Is there a gap in a qutrit chain with the moves 01 ↔ 20, 02 ↔ 10 and 12 ↔ 21?

Each site of an infinite chain has the states |0⟩, |1⟩, |2⟩, and H = Σhᵢ, where hᵢ acts on 2 consecutive sites as 3P₁ + 3P₂ + 2P₃ + P₄, with orthogonal projectors on
P₁: |01⟩ − 2|20⟩
P₂: 3|02⟩ − 2|10⟩
P₃: 2|12⟩ − |21⟩
P₄: the span of |11⟩, |22⟩
Bound Δ, the infimum of the positive spectrum over all finite defects and domain walls between zero-energy states.

All bounds are rounded outwards (lower ones down, upper ones up). The percentage width comes from the printed bounds, as does the percentage after “at least”, which is rounded down.

The moves conserve the count N(1) + N(2). Up to period 3, the repeating pattern on which no term acts is 0.

Upper bounds. H maps a finite defect in such patterns only to other shapes and positions of it, and any positive level among these is at least Δ (z is the Bloch phase per step, tried at ±1). A search of hundreds of defects for low levels gave this example:
- …000 1 000… and …000 2 000… form a closed class, which travels in steps of 2. On it 65H = [[99,−78−90z⁻¹], [−78−90z,291]]. At z = 1 the lowest level is (195 − 24√65)/65 ≤ 0.0231664.

On 3 sites, h₁+h₂ splits the strings on which it acts into connected classes:
001 020 100: [[39,−78,0], [−78,291,−90], [0,−90,60]]/65, characteristic polynomial x(65x² − 390x + 261), eigenvalues 0, 0.767, 5.23
002 010 200: [[135,−90,0], [−90,99,−78], [0,−78,156]]/65, characteristic polynomial x(65x² − 390x + 549), eigenvalues 0, (195 − 6√65)/65, (195 + 6√65)/65
011 201 220: [[8,−6,0], [−6,15,−6], [0,−6,17]]/5, characteristic polynomial 25x³ − 200x² + 439x − 228, eigenvalues 0.754, 2.61, 4.64
012 021 101 120 202 210: [[143,−52,0,0,−78,0], [−52,161,−90,0,0,0], [0,−90,99,−78,0,0], [0,0,−78,260,0,−52], [−78,0,0,0,291,−90], [0,0,0,−52,−90,86]]/65, eigenvalues 0.0385, 0.712, 1.64, 3.44, …
022 102 110: [[40,−18,0], [−18,39,−18], [0,−18,25]]/13, characteristic polynomial 169x³ − 1352x² + 2887x − 1380, eigenvalues 0.671, 2.54, 4.79
111 (and 1 more with this spectrum): 2
112 121 211 (and 1 more with this spectrum): [[13,−4,0], [−4,10,−4], [0,−4,7]]/5, characteristic polynomial (x − 2)(25x² − 100x + 59), eigenvalues (10 − √41)/5, 2, (10 + √41)/5

Lower bounds. Let εₘ be the least nonzero level of m consecutive terms with open ends. Terms more than 1 apart commute, so their products are ≥ 0, and ‖h‖ ≤ 3. Squaring the block and adding its translates, as Knabe did, then gives Δ ≥ (mεₘ − 3)/(m − 1), which no length below makes positive. More flexibly, a semidefinite program makes Σᵢⱼhᵢhⱼ/(m − |i − j|) − γΣhᵢ/m + Y⊗1 − 1⊗Y ≥ 0 on the block, where Y acts on the excited states of m − 1 terms, within each class of strings that they connect. Over all translates Y cancels and only distant products are missing, so H² ≥ γH and Δ ≥ γ.
m | largest matrix | εₘ ≥ | in the class of | unknowns in Y | γ | seconds
2 | 6 | 0.0384 | 012 | 5 | fails (≈ −2.3) | 0.03
3 | 12 | 0.0335 | 0012 | 53 | fails (≈ −0.18) | 0.04
4 | 30 | 0.0283 | 00012 | 351 | 0.0231663 | 0.2
5 | 90 | 0.0252 | 000012 | – | not run | 0.04
6 | 210 | 0.0225 | 0000012 | – | not run | 0.1

What mattered at m = 4. Each version of that inequality is limited by a worst block state (uncertified), whose products at distance 0, 1, … add up to about the best γ, in units of its energy. With Y = 0 it has 7, 19, 49, 25% of its energy on successive terms, whereas Y forces equal shares.
version | % of its energy in the leading parts of h | products by distance | γ
Y = 0 | P₃: 54, P₁: 35, P₂: 11 | 2.458, −3.447, 0.399, 0.002 | none
no products beyond distance 1 | P₁: 44, P₂: 39, P₃: 17 | 2.835, −3.640 | none
full | P₁: 50, P₂: 50 | 3.0000, −2.9768, ≈0, ≈0 | 0.0231663

So 0.0231663 ≤ Δ ≤ 0.0231664, a width of under 0.001% of the upper bound. The level ε₆ ≤ 0.0226, with 3, 8, 13, 20, 39, 17% of its energy on successive terms, lies at least 2.4% below Δ: the ends put it inside the bulk gap.